The saturation field of the spin-3/2 Ising–Heisenberg comb

Each cell n ∈ ℤ has spins aₙ and bₙ of length 3/2 (ħ = 1), and

H = H₀ − h Sᶻ_total, with H₀ = Σₙ [−aᶻₙaᶻₙ₊₁ + 0.5 aₙ·bₙ].

Bracket h_sat, the least h at which the polarized state is a ground state.

Bounds and percentage ranges are rounded outwards (lower ends down, upper ends up), but values after ≈ are rounded to the nearest. Excesses come from the printed numbers.

The polarized state has ⟨H₀⟩ = −9/4 + 0.5 × 9/4 = −1.125 per cell. A magnon (one spin lowered by a step) of momentum k costs an eigenvalue of h + T, where the Hermitian matrix T has

T_aa = 2.25, T_bb = −0.75, T_ab = 0.75.

At every k, det(h + T) = h² + 1.5h − 2.25. The largest root in h is the same at every k (a flat band). Below it a magnon lowers the energy, so h_sat ≥ h₁ = (−3 + 3√5)/4 ≈ 0.92705.

For each spin let ν = s − Sᶻ and β = S⁺/√(2s). Then, summing the quadratic form over sites, H = const + β†(h + T)β + V, with

V = Σₙ [−ν(aₙ)ν(aₙ₊₁) + 0.5 ν(aₙ)ν(bₙ) + (h + 2.25) ν(aₙ)(ν(aₙ) − 1)/3 + (h − 0.75) ν(bₙ)(ν(bₙ) − 1)/3].

Magnons attract through ν(aₙ)ν(aₙ₊₁), so h₁ might not suffice.

N magnons that change H₀ by E prove h_sat ≥ −E/N. A site named twice is lowered twice. On Bloch sums of the magnon pairs a₁a₂, a₁b₂, b₁a₂ and b₁b₂ with momentum 0, H₀ changes by [[3.5, 0.75, 0.75, 0], [0.75, 1.5, 0, 0.75], [0.75, 0, 1.5, 0.75], [0, 0.75, 0.75, −1.5]], with lowest level at most −1.8574, so h_sat ≥ 0.9287, above h₁. Each row below limits the span from the first magnon to the last, in sites ordered a₁, b₁, a₂, …, which cramps the larger N.

N | greatest span | states | momentum | mean span | h_sat ≥ | above h₁?
2 | 48 | 98 | 0 | 2.0 | 0.92871 | yes
3 | 24 | 650 | 0 | 4.0 | 0.92931 | yes
4 | 12 | 908 | 0 | 6.0 | 0.92961 | yes
5 | 8 | 956 | 0 | 6.0 | 0.90020 | no
6 | 6 | 784 | 0 | 4.1 | 0.85583 | no

The four magnons favour b₁b₂b₃b₄ (80%), b₁a₂b₃b₄ (4.6%) and b₁b₂a₃b₄ (4.6%), with the rest spread over other configurations. A matrix-product state of bond dimension 16 has ⟨H₀⟩ ≤ −2.055520 and ⟨Sᶻ⟩ ≥ 1.999999 per cell, which gives h_sat ≥ (−1.125 + 2.055520)/(3 − 1.999999) ≥ 0.93051.

From above, H is the sum of the translates of

K = −aᶻ₁aᶻ₂ + (1/2) a₁·b₁ − h[(1/2) (aᶻ₁ + aᶻ₂) + bᶻ₁],

whose polarized state lies below all its states with 1, 2, 3 and 4 magnons beyond h ≈ 1.1712, 0.976, 0.842 and 0.347 respectively (no larger number needs more than the highest of these), so h_sat ≤ 1.172. Longer runs of sites, and added terms that cancel between translates, give these upper bounds:

best cluster tried of each length | equal shares | best terms added | excess over 0.93051 | time
a₁b₁a₂ | 1.172 | 0.93119 | 0.073% | 0.1 s
a₁…b₂ | 0.93119 | 0.93119 | 0.073% | 0.2 s
a₁…a₃ | 1.12501 | 0.93054 | 0.0032% | 2 s

So 0.93051 ≤ h_sat ≤ 0.93054, which exceeds h₁ by 0.37 to 0.38%. The lower bound comes from the matrix-product state, and the upper from the row a₁…a₃, by separate certificates that are not printed.

With coupling g on aₙ·bₙ, and 2, 3 and 4 magnons kept within spans of only 32, 16 and 10 sites, which can understate or hide their binding:

g | h₁ | reached at | from 2 to 4 magnons | best upper bound on a₁…a₃
0.25 | (−9 + 3√17)/8 ≈ 0.4212 | every k | 0.4213 (N = 4) | 0.4215
0.75 | 1.5 | every k | 1.5092 (N = 4) | 1.5128
1 | 3√2/2 ≈ 2.1213 | every k | 2.1410 (N = 4) | 2.1486
1.5 | (3 + 3√13)/4 ≈ 3.4542 | every k | 3.4986 (N = 4) | 3.5153
2 | (3 + 3√5)/2 ≈ 4.8541 | every k | 4.9206 (N = 4) | 4.9452